Bounds on the magnetization of the t–J model on the sawtooth chain at n = 1/2

Spin-½ electrons move on an infinite one-dimensional lattice with sites A and B in each cell, and the operators c are projected so that no site is doubly occupied. Each cell's bonds, with the far end's cell offset in brackets, are of two types:
  α (base): A–A(1), with t = −1, J = 1.5
  β (teeth): A–B, B–A(1), with t = −2, J = 6
Coordination numbers are 4 for A, and 2 for B.

  H = Σ_bonds [−t T_ij + J(S_i·S_j − (1/4) n_i n_j)],

with T_ij = Σ_σ (c†_iσ c_jσ + h.c.), n_i = n_i↑ + n_i↓ and S_i the spin at i. There are n = 1/2 electrons per site, or 1 per cell. Let m be twice the total Sᶻ per site, and e(m) the lowest energy per site at that m. How large can m be in a ground state, with and without a field term −b m?

Bounds are rounded outwards (lower ones down, upper ones up), and the lines' intercepts down; a tiny safety margin can shift even round values. Percentages come from the printed numbers, and the percentage of saturation is rounded up.

Lower bounds come from Anderson's argument. In a symmetry-averaged state equivalent terms have equal means, so one cell of H − μ Σ n_i − 2bSᶻ has the same mean as any cluster operator h with the same total coefficient for each type of term. That mean is at least the lowest level of h over all particle numbers. The coefficients are optimized on the sites A0 B0 A1 B1 A2, and then on A0 B0 A1 B1 A2 B2 A3 B3 A4, there with T_ij and S_i·S_j allowed on further pairs, in 6 s a point. Sites are named by position, so B1 is site B of cell 1. Upper bounds are from matrix-product states of bond dimension up to 56. The gap between the two is given relative to the energy 1.6570 that the lowest trial state gains over uncorrelated sites, filled at random. These have energy −0.4219.

At m = 1/10, with sites numbered from 1 as listed, the coefficients on five sites, at μ = −4.53 and b = 1.22, round to
  h = (T_13 + T_35)/2 + 1.66(T_12 + T_45)/2 + 2.34(T_23 + T_34)/2 + 1.5(S_1·S_3 + S_3·S_5)/2 + 3.91(S_1·S_2 + S_4·S_5)/2 + 8.09(S_2·S_3 + S_3·S_4)/2 − 0.375(n_1 n_3 + n_3 n_5)/2 − 1.69(n_1 n_2 + n_4 n_5)/2 − 1.31(n_2 n_3 + n_3 n_4)/2 + 1.7(n_1 + n_5)/2 + 2.83 n_3 + 4.53(n_2 + n_4)/2 − 0.76(Sᶻ_1 + Sᶻ_5)/2 − 1.68 Sᶻ_3 − 2.44(Sᶻ_2 + Sᶻ_4)/2.
With 0, 1, 2, … electrons the lowest levels are about 0.000, 0.08, 0.022, 0.008, 0.003, 0.17. The proved minimum gives e ≥ [−0.0001 − 4.53 + 1.22 × 0.2]/2 ≥ −2.1431. A separate certificate, not shown, has less rounded coefficients, and its own minimum over all particle numbers gives −2.1408.

At m = 1/3, the coefficients on five sites, at μ = −4.46 and b = 1.98, round to
  h = (T_13 + T_35)/2 + 1.6(T_12 + T_45)/2 + 2.4(T_23 + T_34)/2 + 1.5(S_1·S_3 + S_3·S_5)/2 + 4.77(S_1·S_2 + S_4·S_5)/2 + 7.23(S_2·S_3 + S_3·S_4)/2 − 0.375(n_1 n_3 + n_3 n_5)/2 − 1.11(n_1 n_2 + n_4 n_5)/2 − 1.89(n_2 n_3 + n_3 n_4)/2 + 1.69(n_1 + n_5)/2 + 2.77 n_3 + 4.46(n_2 + n_4)/2 − 1.48(Sᶻ_1 + Sᶻ_5)/2 − 2.48 Sᶻ_3 − 3.96(Sᶻ_2 + Sᶻ_4)/2.
The levels are about 0.00, −0.343, −0.371, −0.373, −0.374, −0.27. The proved minimum gives e ≥ [−0.3736 − 4.46 + 1.98 × 2/3]/2 = −1.7568. A separate certificate with less rounded coefficients gives −1.7563.

The table's other lower bounds, including all those on 9 sites, come from separate certificates that are not shown. Unless stated otherwise, what follows uses the better lower bound in each row. Full polarization is m = 1/2. Each certificate holds at every m, as a line of slope b below e(m).
m | lower bound, 5 sites | lower bound, 9 sites | upper bound | gap | the better bound's line
0 | −2.2266 | −2.1489 | −2.0789 | 4.2% | −2.1489
1/10 | −2.1408 | −2.0837 | −2.0415 | 2.5% | −2.2061 + 1.224m
1/6 | −2.0519 | −1.9959 | −1.9567 | 2.4% | −2.2286 + 1.396m
1/4 | −1.9154 | −1.8698 | −1.8457 | 1.5% | −2.2853 + 1.662m
3/10 | −1.8209 | −1.7831 | −1.7624 | 1.2% | −2.3333 + 1.834m
1/3 | −1.7563 | −1.7195 | −1.7018 | 1.1% | −2.3759 + 1.969m
1/2 | −1.3744 | −1.3580 | −1.3550 | 0.18% | –
At full polarization any large enough b will do, so no line is listed.

Without a field, no line may lie above a trial energy at the ground state's m. Here the state with m = 0 reaches −2.0789, so m ≤ (−2.0789 + 2.2061)/1.224 ≤ 0.11. That is 22% of saturation at most. By convexity and spin reversal e(0) is the minimum, so full polarization costs at least −1.3580 + 2.0789 = 0.7209 and at most −1.3550 + 2.1489 = 0.7939 per site. To beat the state with m = 1/3, saturation needs b ≥ (−1.3580 + 1.7018)/(1/6) ≥ 2.062.

In a field, m minimizes e − bm. A line a + sm and a trial value Φ of e − bm then require a + (s − b)m ≤ Φ.
  At b = 0.4 the state with m = 1/10 reaches −2.0815, so m ≤ (−2.0815 + 2.2286)/(1.396 − 0.4) ≤ 0.15.
  At b = 0.8 the state with m = 1/10 reaches −2.1215, so m ≤ (−2.1215 + 2.2286)/(1.396 − 0.8) ≤ 0.18.
  At b = 1.2 the state with m = 1/10 reaches −2.1615, so m ≥ (−2.1615 + 2.1489)/(0 − 1.2) ≥ 0.01 and m ≤ (−2.1615 + 2.2853)/(1.662 − 1.2) ≤ 0.27.
  At b = 1.6 the state with m = 1/4 reaches −2.2457, so m ≥ (−2.2457 + 2.2061)/(1.224 − 1.6) ≥ 0.10 and m ≤ (−2.2457 + 2.3759)/(1.969 − 1.6) ≤ 0.36.

Convexity also brackets the field that holds a given m between chords (lower limits under 0.01 are left out):
  m = 1/10: b ≤ (−1.8457 + 2.0837)/0.15 ≤ 1.59
  m = 1/6: b ≥ (−1.9959 + 2.0415)/(1/15) ≥ 0.68 and b ≤ (−1.7624 + 1.9959)/(2/15) ≤ 1.76
  m = 1/4: b ≥ (−1.8698 + 2.0415)/0.15 ≥ 1.14 and b ≤ (−1.7018 + 1.8698)/(1/12) ≤ 2.02
  m = 3/10: b ≥ (−1.7831 + 1.9567)/(2/15) ≥ 1.30 and b ≤ (−1.3550 + 1.7831)/0.2 ≤ 2.15
  m = 1/3: b ≥ (−1.7195 + 1.8457)/(1/12) ≥ 1.51 and b ≤ (−1.3550 + 1.7195)/(1/6) ≤ 2.19